Contact forces on a line: energy bounds for AAABBB with masses 4 : 3

Particles on a continuous line, at zero total momentum, have H = Σpᵢ²/2mᵢ − Σgᵢⱼ δ(xᵢ − xⱼ), with ħ = 1, masses m_A = 4 and m_B = 3, and couplings g_AA = 1, g_AB = 4 and g_BB = 1. Like particles are bosons. Bound the bottom E of the spectrum of AAABBB, and test its stability.

Bounds given as decimals are rounded outwards (lower ones down, upper ones up), and decimal values of ε down. Percentages come from the printed numbers.

Pairs. If the kinetic energy is shared out as Σaᵢⱼpᵢⱼ², with pᵢⱼ conjugate to xᵢ − xⱼ, each attractive pair contributes at least −g²/4a. With μ the reduced mass, the naive a = 1/(10μ) drops the pairs' overall motion, and Hall and Post's a = (mᵢ + mⱼ)/(2μΣm) does not. Their optimized version also mixes spectators' momenta into each pᵢⱼ (particles are numbered alphabetically). Percentages are gaps to the best upper bound, relative to its size.
The attractive pairs AA, AB and BB get a = (1/20, 7/120, 1/15) and E ≥ 3 × (−5) + 9 × (−480/7) + 3 × (−15/4) = −18015/28 (162%), or a = (2/21, 7/72, 2/21) and E ≥ 3 × (−21/8) + 9 × (−288/7) + 3 × (−21/8) = −10809/28 (57%). With p₁₂ = (p₁ − p₂)/2, p₁₄ = (p₁ − p₄)/2 + (1/142)(p₂ + p₃) + (6/71)(p₅ + p₆) and p₄₅ = (p₄ − p₅)/2, the shares can be a = (0.03433, 0.1361, 0.03617), rounded down, and E ≥ −307.1 (25%).

Orderings. Cut space into the orderings of the particles, and split each contact's g into shares y and y′ for the two orderings that meet there. In one ordering, give the particles numbers u that step up by y from left to right. Completing the squares |∂ᵢΨ + 2mᵢuᵢΨ|², with Σmu shifted to 0, absorbs those shares and leaves the energy ε = −2[Σmu² − (Σmu)²/Σm], so E ≥ min ε. One choice is y = g/2. Another is Barta's, 2mᵢuᵢ = −∂ᵢ ln ψ for ψ = exp(−Σκᵢⱼ|xᵢ − xⱼ|) with κ = μg, and then ε is ψ's local energy. Mirror images are counted together.
Here κ = 2 (AA), 48/7 (AB) and 3/2 (BB).
ordering | ε for y = g/2 | 2mu from ψ | its ε
AAABBB | −697/7 | −172/7, −144/7, −116/7, 123/7, 144/7, 165/7 | −2641/7
AABABB | −6481/21 | −172/7, −144/7, 27/7, −20/7, 144/7, 165/7 | −295
AABBAB | −751/3 | −172/7, −144/7, 27/7, 48/7, 76/7, 165/7 | −12055/49
AABBBA | −1129/7 | −172/7, −144/7, 27/7, 48/7, 69/7, 172/7 | −11287/49
ABAABB | −733/3 | −172/7, −69/7, −48/7, −20/7, 144/7, 165/7 | −12823/49
ABABAB | −3424/7 | −172/7, −69/7, −48/7, 48/7, 76/7, 165/7 | −1489/7
ABABBA | −7705/21 | −172/7, −69/7, −48/7, 48/7, 69/7, 172/7 | −9655/49
ABBAAB | −4555/21 | −172/7, −69/7, −48/7, 48/7, 76/7, 165/7 | −1489/7
BAAABB | −877/7 | −165/7, −76/7, −48/7, −20/7, 144/7, 165/7 | −13591/49
BAABAB | −6697/21 | −165/7, −76/7, −48/7, 48/7, 76/7, 165/7 | −11191/49
Halving is limited by ABABAB, where u = (0, 2, 4, 6, 8, 10) and E ≥ −2[740 − 102²/21] = −3424/7 (99%). Barta's choice is limited by AAABBB, and gives E ≥ −2641/7 (54%).

Best shares. Maximizing min ε, with y + y′ ≥ g at each contact, is a convex problem, whose solution is rounded here. The last column compares its multipliers with the orderings' probabilities in the best one-term trial state, each rounded so that they add up to 1.
ordering | y | ε | probability
AAABBB | 0.5, 0.5, 3.83, 0.5, 0.5 | −247.0 | 0.078 / 0.060
AABABB | 0.5, 2.48, 0.17, 2.81, 0.5 | −246.2 | 0.093 / 0.080
AABBAB | 0.5, 2.77, 0.5, 1.19, 1.93 | −247.5 | 0.096 / 0.094
AABBBA | 0.5, 3.02, 0.5, 0.5, 2.07 | −246.7 | 0.079 / 0.083
ABAABB | 1.27, 1.52, 0.5, 3.08, 0.5 | −246.8 | 0.105 / 0.100
ABABAB | 1.45, 1.23, 1.66, 0.92, 2.11 | −247.0 | 0.110 / 0.117
ABABBA | 1.64, 0.98, 2, 0.5, 1.89 | −246.8 | 0.092 / 0.104
ABBAAB | 1.7, 0.5, 2.34, 0.5, 2.36 | −246.4 | 0.108 / 0.117
BAAABB | 2.73, 0.5, 0.5, 3.33, 0.5 | −246.3 | 0.115 / 0.113
BAABAB | 2.55, 0.5, 2, 0.67, 2.3 | −247.3 | 0.124 / 0.132
So E ≥ −247.5, and with six decimals in y, E ≥ −246.8 (0.65%, 0.09 s).

Upper bounds. The state exp(−Σ c × gap between neighbours) is continuous if each rate c depends only on the two groups that the gap separates, and an ordering then has weight Π1/c, as does its mirror image.
Barta's ψ has c = 172/7 (A|AABBB), 165/7 (B|AAABB), 316/7 (AA|ABBB), 241/7 (AB|AABB), 309/7 (BB|AAAB), 432/7 (AAA|BBB) and 289/7 (AAB|ABB), and the weighted mean of its ε gives E ≤ −243.0. Rates (26, 23, 45, 36, 42, 56, 42) give −244.6, and a sum of six such terms gives −245.2 (9.7 s).

Result. The same method bounds the fragments, whose energies are the break-up thresholds. For the whole cluster, −246.8 ≤ E ≤ −245.2. The thresholds obey E(AAABB) ≥ −145.4, E(AABBB) ≥ −140.9, E(AABB) + E(AB) ≥ −95.4 and E(ABB) + E(AAB) ≥ −67.7, and the rest are no lower than the last, so AAABBB is stable by at least 99.